Sharing out the kinetic energy in He₂H⁴⁺ as a bent triatomic

Nuclei 1–3, of charges 2, 2, 1, are fixed in the xy plane with R₁₂ = 2, R₂₃ = 2 and an angle of 75° at 2, which the x axis bisects. An electron in ℝ³, at distances r₁, r₂, r₃ from them, has H = −½Δ − 2/r₁ − 2/r₂ − 1/r₃ in atomic units. How well do fragments of fewer than 3 nuclei bound its ground energy E from below?

Bounds are rounded outwards (lower ones down, upper ones up). Gaps, and the percentages of them closed, come from the printed bounds.

The point group is Cs, and no two sites are equivalent. The distances are
site | to 1 | to 2 | to 3
1 | 0 | 2 | 2.44
2 | 2 | 0 | 2
3 | 2.44 | 2 | 0

If H is an average of Hamiltonians with charges on fewer sites, E is at least the average of their ground energies, since H's ground state is a trial state for each of these fragments. Single atoms do best with charge 5 each and the weights 2/5, 2/5 and 1/5, which gives E ≥ −12.5. For more sites, a search with linear programs picks weights, and charges in steps of 0.5. Pairs are certified in spheroidal coordinates.

With nearest-neighbour pairs:
−½Δ − 3/r₁ − 2/r₂ (sites 2 apart) ≥ −5.510, weight 2/3
−½Δ − 2/r₂ − 3/r₃ (sites 2 apart) ≥ −5.510, weight 1/3
The charges add up: (2/3)(3) = 2 on {1}; (2/3)(2) + (1/3)(2) = 2 on {2}; (1/3)(3) = 1 on {3}. So E ≥ −(2/3)(5.510) − (1/3)(5.510) ≥ −5.510.

With all pairs:
−½Δ − 2.5/r₁ − 2.5/r₂ (sites 2 apart) ≥ −4.528, weight 3/5
−½Δ − 2.5/r₁ − 2.5/r₃ (sites 2.44 apart) ≥ −4.222, weight 1/5
−½Δ − 2.5/r₂ − 2.5/r₃ (sites 2 apart) ≥ −4.528, weight 1/5
The charges add up: (3/5)(2.5) + (1/5)(2.5) = 2 on {1}; (3/5)(2.5) + (1/5)(2.5) = 2 on {2}; (1/5)(2.5) + (1/5)(2.5) = 1 on {3}. So E ≥ −(3/5)(4.528) − (1/5)(4.222) − (1/5)(4.528) ≥ −4.467.

All 3 nuclei together, with 12 Sturmian shells each, give −3.679 ≤ E ≤ −3.653 in 1.1 s. Gaps are measured from −3.653.
fragments | site sets tried | lower | gap/(−E) | previous gap closed | added time
atoms | 3 | −12.5 | 242% | – | –
nearest-neighbour pairs | 2 | −5.510 | 51% | 79% | 0.1 s
all pairs | 3 | −4.467 | 22% | 56% | 60 ms

By weight, the chosen pairs are 2.09 apart, against 2.15 over all 3 pairs. Searching again without one pair takes −4.467 to −8.412 for {1,2}, −5.510 for {1,3} and −5.428 for {2,3}. The pair bound lets each fragment choose its own state, with these uncertified moments:
state | ⟨−½Δ⟩ | ⟨1/r⟩ at 1 | ⟨1/r⟩ at 2 | ⟨1/r⟩ at 3
{1,2}, charges 2.5, 2.5 | 2.76 | 1.46 | 1.46 | –
{1,3}, charges 2.5, 2.5 | 2.88 | 1.42 | – | 1.42
{2,3}, charges 2.5, 2.5 | 2.76 | – | 1.46 | 1.46
all 3 | 1.7 | 1.06 | 1.38 | 0.502
On average they pay 2.78 of kinetic energy for 7.25 of attraction, where the real state pays 1.7 for 5.4.

The nuclei repel by at least 3.821, so the −5.510 from nearest-neighbour pairs, unlike the atoms' bound, puts this geometry above −2, the energy of He⁺ and 2 distant bare nuclei.